Bounds on the spin states of a ligand-centred triangle of ions of spin 1/2, 1 and 1, with an extra electron

The cluster has seven orbitals and 10 electrons, with model parameters in eV:
- ion A: orbital d₁ at ε = −4; U = 6
- ions B and C: orbitals d₁ and d₂ at ε = −8; U = 6, J = 1
- ligand L: orbitals x and y at ε = −6; U = 4, J = 1.2
Each atom has Σ εᵢnᵢ + U Σ nᵢ↑nᵢ↓, plus Kanamori's (U − 5J/2)nᵢnⱼ − 2J Sᵢ·Sⱼ + J(c†ᵢ↑c†ᵢ↓cⱼ↓cⱼ↑ + h.c.) for each pair of its orbitals. The hopping −t Σσ (c†ᵢσ cⱼσ + h.c.) has t = 1.5 for A(d₁)–L(x); t = −0.75 for B(d₁)–L(x) and C(d₁)–L(x); t = 1.3 for B(d₁)–L(y); t = −1.3 for C(d₁)–L(y).

E(S) is this finite model's lowest energy with total spin S, measured from −40 eV, the rounded minimum without hopping. Which spin is lowest, and how much of the Hilbert space does a proof need?

Bounds are rounded outwards (lower ones down, upper ones up, after a tiny safety margin that can shift even round values). Differences and percentages come from the printed numbers.

Write n(s) for an atom with n electrons and spin s. The atomic multiplets used below are
- A: 0(0) at 0; 1(1/2) at −4; 2(0) at −2
- B and C: 2(1) at −13; 2(0) at −11 and −9; 3(1/2) at −11; 4(0) at −6
- L: 2(1) at −11.6; 2(0) at −9.2 and −6.8; 3(1/2) at −12; 4(0) at −12

Sort the states of spin S into classes by the multiplet on each atom, merging classes that differ by a symmetry of the bond pattern. If a state's parts have lengths xₖ, then ⟨H⟩ ≥ Σ fₖxₖ² − 2Σ τₖₗxₖxₗ, where fₖ is class k's atomic energy and τₖₗ, for l < k, is the norm of the hopping between two classes. So this comparison matrix's lowest eigenvalue bounds E(S) from below. H also conserves the parity of the electron count in each of {A(d₁), B(d₁), C(d₁), L(x), L(y)}, B(d₂) and C(d₂), so each parity sector can have its own matrix, and E(S) is at least the least of their bounds. Numerically a lowest state lies in (odd, even, odd) for S = 0, (odd, odd, even) for S = 1 and (even, odd, odd) for S = 2. There the matrix has 27 classes for S = 0, 28 classes for S = 1 and five classes for S = 2, of which the table lists the main ones.

class | A B C L | f | τ to earlier rows, S = 0 | τ to earlier rows, S = 1 | τ to earlier rows, S = 2 | x² at the bound, S = 2 | true weight
1 | 1(1/2) 3(1/2) 2(1) 4(0) | 0 | – | – | – | 0.332 | 0.371
2 | 2(0) 2(1) 2(1) 4(0) | 0 | no such state | no such state | – | 0.222 | 0.185
3 | 1(1/2) 3(1/2) 2(0) 4(0) | 2 | – | – | no such state | – | –
4 | 1(1/2) 3(1/2) 3(1/2) 3(1/2) | 2 | 1.50 to 1, 1.68 to 3 | 1.50 to 1, 1.68 to 3 | 1.84 to 1 | 0.103 | 0.128
5 | 2(0) 2(1) 2(0) 4(0) | 2 | no such state | – | no such state | – | –
6 | 2(0) 3(1/2) 2(1) 3(1/2) | 2 | 1.50 to 1 | 1.50 to 1, 1.50 to 5 | 1.50 to 1, 2.12 to 2 | 0.287 | 0.256
7 | 1(1/2) 3(1/2) 2(0) 4(0) | 4 | 1.50 to 4 | 1.50 to 4 | no such state | – | –
8 | 2(0) 3(1/2) 2(0) 3(1/2) | 4 | 1.50 to 3 | 1.50 to 3, 1.50 to 5 | no such state | – | –
9 | 2(0) 3(1/2) 3(1/2) 2(1) | 4.4 | 1.50 to 4, 0.750 to 6, 1.84 to 8 | 1.50 to 4, 1.50 to 6, 1.50 to 8 | 1.50 to 4, 2.12 to 6 | 0.056 | 0.060
10 | 1(1/2) 4(0) 2(1) 3(1/2) | 5 | 1.50 to 1 | 1.50 to 1 | no such state | – | –
11 | 0(0) 3(1/2) 3(1/2) 4(0) | 6 | 2.12 to 4 | 2.12 to 4 | no such state | – | –
12 | 2(0) 3(1/2) 3(1/2) 2(0) | 6.8 | 1.50 to 4, 1.30 to 6, 1.06 to 8 | 1.50 to 4, 1.30 to 6, 1.06 to 8 | no such state | – | –
13 | 1(1/2) 4(0) 3(1/2) 2(1) | 7.4 | 1.50 to 4, 0.750 to 10 | 1.50 to 4, 1.50 to 10 | no such state | – | –
14 | 2(0) 3(1/2) 3(1/2) 2(0) | 9.2 | 1.50 to 4, 1.30 to 6, 1.06 to 8 | 1.50 to 4, 1.30 to 6, 1.06 to 8 | no such state | – | –

With their entries unrounded, the whole matrices' lowest eigenvalues are at least −3.168, −3.567 and −2.418. Next, keep all states below a cut in f. Alone they give an upper bound. Keeping their coupling to the rest, whose own block is replaced by floors from its comparison matrix, gives a lower bound. For S = 2 the cuts keep 5, 21, 29, 35 and 35 of 35 states. The last row is a verified diagonalization, and the others took 0.9 s in all.

method | E(0) | E(1) | E(2)
classes by charge alone | ≥ −4.149 | ≥ −3.880 | ≥ −2.688
classes by multiplet | ≥ −3.868 | ≥ −4.381 | ≥ −2.688
classes by multiplet and parity | ≥ −3.168 | ≥ −3.567 | ≥ −2.418
cut at 1 eV | [−3.168, 0.001] | [−3.567, 0.001] | [−2.418, 0.001]
cut at 3 eV | [−3.168, −1.622] | [−2.697, −1.699] | [−2.159, −1.784]
cut at 6 eV | [−2.413, −1.772] | [−2.350, −2.003] | [−2.159, −2.158]
cut at 10 eV | [−2.051, −1.994] | [−2.135, −2.050] | [−2.159, −2.158]
cut at 16 eV | [−2.047, −2.046] | [−2.130, −2.129] | [−2.159, −2.158]
all states | [−2.0461, −2.0460] | [−2.1291, −2.1290] | [−2.1589, −2.1588]

For S = 2 the multiplet bound in the sector shown misses the last row's upper end by 0.2592 eV, or 12% of |E(2)|, which measures the gain from hopping. Making the true state's couplings between classes all negative changes nothing, so the slack comes from its parts not attaining the norms and floors. Finer classes needn't help: for S = 1, splitting the charge classes by multiplet lowers the bound. The ground state is a quintet, and the triplet is 29.7 to 29.9 meV higher. Given its upper bound, the rows down to the cut at 10 eV already exclude the other spins shown. Comparing the bounds by multiplet and parity with each other would wrongly favour S = 1.

With every hopping scaled, the bound by multiplet and parity and a numerical eigenvector give these brackets.

factor | E(0) | E(1) | E(2) | width/|E(2)|
0.25 | [−0.242, −0.173] | [−0.261, −0.185] | [−0.242, −0.200] | 21%
0.5 | [−0.899, −0.616] | [−1.017, −0.661] | [−0.828, −0.709] | 17%
1.5 | [−6.342, −4.343] | [−6.971, −4.185] | [−4.201, −3.823] | 9.9%
2 | [−9.917, −7.338] | [−10.617, −6.503] | [−6.053, −5.565] | 8.8%